Bounds on ground-state correlations in the Hubbard model on a two-dimensional net with hexagons and four sites per cell at n = 1

Spin-½ electrons move on an infinite two-dimensional lattice with sites A, B, C and D in each cell. Each cell's bonds, with the far end's cell offset in brackets, are of three types:
  α: A–D, A–D(1,1)
  β: B–C, C–B(1,1)
  γ: B–D, A–B(1,0)
Coordination numbers are 3 for A and D, 4 for B, and 2 for C.

  H = −Σ_bonds t T_ij + Σ_sites (U/2) q_i²,

with T_ij = Σ_σ (c†_iσ c_jσ + h.c.) and q_i = n_i − 1. Here t = 1 and U = 1. There is n = 1 electron per site, and e is the ground-state energy per site. What can be proved about ⟨q(B00)²⟩ and ⟨T(B00,C00)⟩ and about other local means, in any ground state averaged over the translations and point symmetries of H? Sites are named by position, so B10 is site B of cell (1,0).

Bounds and proved ranges are rounded outwards (lower ends down, upper ends up). Percentages and ratios come from the printed numbers.

Averaging also over spin rotations and the particle–hole symmetry changes none of the means bounded here. The state's expectation values (moments) have the given density, and obey four more kinds of constraint. Minimizing and maximizing a mean over all symmetric moments that do so is a semidefinite program, whose dual certifies the range.

Positivity: ⟨O†O⟩ ≥ 0 for every O on one bond, and for all linear combinations of the following. Operators are taken from windows: those of radius 0 and 1, counted in bonds, around the sites A00 A10 B10 C10 D10 A11 B21 D21 hold 8 and 16 sites. The largest supplies c_i; b_i. That of radius 0 supplies S_i; {n_i, n_i²}; c_i c_i; c†_i c_j; c_i c_j; q_i c_j; S_i c_j; c†_i c_j c_j; S_i S_j; S_i c_l. Here a pair i, j is a bond; l is two bonds from i; b_iσ = (2n_i,−σ − 1)c_iσ; S is the spin. Adjoints and all spin components are included. These involve 848 moments and give e ≥ −1.3382.

Energy: a ground state lies below every trial state. Uncorrelated sites, filled at random so as to minimize just the on-site terms, have energy 0. A Hartree–Fock state in a doubled cell (local spins up to 0.13, hardly any net spin) gives e ≤ −1.2627. Separate strips holding 11/12 of the bonds, in matrix-product states of bond dimension 50, give e ≤ −1.0692. So the moments' energy is held below −1.2627.

Stationarity: ⟨[H, O]⟩ = 0 for every number-conserving O. A search among O of low degree gave 15 independent equations with no new moments, raising the bound to −1.3379. Of five simple examples, the three most violated without stationarity follow. We write P_ij = c†_i↑ c†_i↓ c_j↓ c_j↑ + h.c., X_ij = Σ_σ (c†_iσ c_jσ + h.c.)(n_i,−σ − ½), Y_ij = Σ_σ (c†_iσ c_jσ + h.c.)(n_i,−σ − n_j,−σ)², S_ij = ½ c†_i σ c_j + h.c. (σ being the Pauli matrices) and R_kij = c†_k↑ c†_k↓ (c_i↓ c_j↑ + c_j↓ c_i↑) + h.c.
O = Σ_σ (n_i,−σ − ½) c†_iσ c_jσ − h.c., with i = B11, j = C11, gives after merging equivalent terms
  −1 + 2⟨q(B11)²⟩ − ⟨q(B11) q(C11)⟩ + 4⟨S(B11)·S(C11)⟩ + 2⟨P(B11,C11)⟩ + 0.5⟨Y(B11,C11)⟩ + ⟨X(B11,B22)⟩ − ⟨q(B11) T(C11,D11)⟩ + 4⟨S(B11)·S(C11,D11)⟩ + 2⟨R(B11,C11,D11)⟩ − 0.5⟨q(B11) T(C00,C11)⟩ + 2⟨S(B11)·S(C00,C11)⟩ + ⟨R(B11,C00,C11)⟩ = 0.
Without stationarity, the moments found at the lowest and highest ⟨q(B00)²⟩ make it −1.72 and 1.55.
O = Σ_σ (n_i,−σ − ½) c†_iσ c_jσ − h.c., with i = B10, j = D10, gives after merging equivalent terms
  −1 + 2⟨q(B10)²⟩ + 2⟨X(B10,A10)⟩ − ⟨q(B10) q(D10)⟩ + 4⟨S(B10)·S(D10)⟩ + 2⟨P(B10,D10)⟩ + 0.5⟨Y(B10,D10)⟩ − ⟨q(B10) T(C10,D10)⟩ + 4⟨S(B10)·S(C10,D10)⟩ + 2⟨R(B10,C10,D10)⟩ − 0.5⟨q(B10) T(A00,D10)⟩ + 2⟨S(B10)·S(A00,D10)⟩ + ⟨R(B10,A00,D10)⟩ = 0.
Without stationarity, the moments found at the lowest and highest ⟨q(B00)²⟩ make it −1.17 and 1.14.
O = Σ_σ (n_i,−σ − ½) c†_iσ c_jσ − h.c., with i = C11, j = B11, gives after merging equivalent terms
  −1 + 2⟨q(C11)²⟩ − ⟨q(B11) q(C11)⟩ + 4⟨S(B11)·S(C11)⟩ + 2⟨P(B11,C11)⟩ + 0.5⟨Y(B11,C11)⟩ + 2⟨X(C11,D11)⟩ + ⟨X(C00,C11)⟩ − 0.5⟨q(C11) T(B11,B22)⟩ + 2⟨S(C11)·S(B11,B22)⟩ + ⟨R(C11,B11,B22)⟩ = 0.
Without stationarity, the moments found at the lowest and highest ⟨q(B00)²⟩ make it −0.78 and 0.27.

Stability: the state is a ground state of H − μN for some chemical potential μ, so ⟨O†[H − μN, O]⟩ ≥ 0. This is imposed for linear combinations of one-site operators from the window of radius 0. Particle–hole symmetry allows μ = 0, so they may add or remove particles. For Hermitian O it is the sum rule ⟨[O, [H, O]]⟩ ≥ 0:
  O = q(B00) gives 2⟨T(B00,C00)⟩ + 2⟨T(B00,D00)⟩ ≥ 0.

The table has the proved ranges as constraints are added, and then as some are weakened again.
constraints | ⟨q(B00)²⟩ | ⟨T(B00,C00)⟩ | seconds
single bonds and energy | 0.011 to 0.969 | −1.088 to 2.000 | <0.1
positivity and energy | 0.247 to 0.668 | 0.744 to 1.290 | 3
+ stationarity | 0.345 to 0.567 | 0.845 to 1.223 | 3
+ stability | 0.345 to 0.567 | 0.845 to 1.223 | 3
no energy ceiling | 0.274 to 0.605 | 0.702 to 1.229 | 3
no energy ceiling and no stability | 0.000 to 1.000 | −1.232 to 1.232 | 3
For ⟨q(B00)²⟩, stationarity narrows the range by 47%. With no ceiling it is 1.5 times as wide, and there stability cuts 67% of the range. For ⟨T(B00,C00)⟩, stationarity narrows the range by 31%. With no ceiling it is 1.4 times as wide, and there stability cuts 79% of the range.

With all constraints, the proved ranges are these, beside uncertified values.
mean | bonds apart | proved range | best trial state
⟨q(B00)²⟩ | 0 | 0.345 to 0.567 | 0.499
⟨q(C00)²⟩ | 0 | 0.230 to 0.588 | 0.466
⟨q(A00)²⟩ | 0 | 0.310 to 0.570 | 0.497
⟨T(B00,C00)⟩ | 1 | 0.845 to 1.223 | 1.097
⟨T(A00,D00)⟩ | 1 | 0.953 to 1.244 | 1.124
⟨T(A00,B10)⟩ | 1 | 0.508 to 1.006 | 0.795
⟨S(B00)·S(C00)⟩ | 1 | −0.296 to −0.027 | −0.116
⟨S(A00)·S(D00)⟩ | 1 | −0.279 to −0.036 | −0.120
⟨S(A00)·S(B10)⟩ | 1 | −0.184 to 0.032 | −0.060
⟨S(A00)·S(B00)⟩ | 2 | −0.142 to 0.093 | 0.001
⟨S(A00)·S(A11)⟩ | 2 | −0.255 to 0.129 | 0.002
⟨q(A00) q(B10)⟩ | 1 | −0.261 to 0.123 | −0.079
⟨q(B00) q(C00)⟩ | 1 | −0.327 to 0.030 | −0.150
⟨q(A00) q(D00)⟩ | 1 | −0.353 to 0.050 | −0.158
⟨q(A00) q(C10)⟩ | 2 | −0.292 to 0.284 | −0.0002
⟨P(A00,B10)⟩ | 1 | −0.081 to 0.210 | 0.079

The sign of the spin correlation is antiferromagnetic for ⟨S(B00)·S(C00)⟩ and ⟨S(A00)·S(D00)⟩, and left open for ⟨S(A00)·S(B10)⟩, ⟨S(A00)·S(B00)⟩ and ⟨S(A00)·S(A11)⟩. The energy itself is known to 6.0% of the 1.2627 gained over the uncorrelated sites: −1.3379 ≤ e ≤ −1.2627.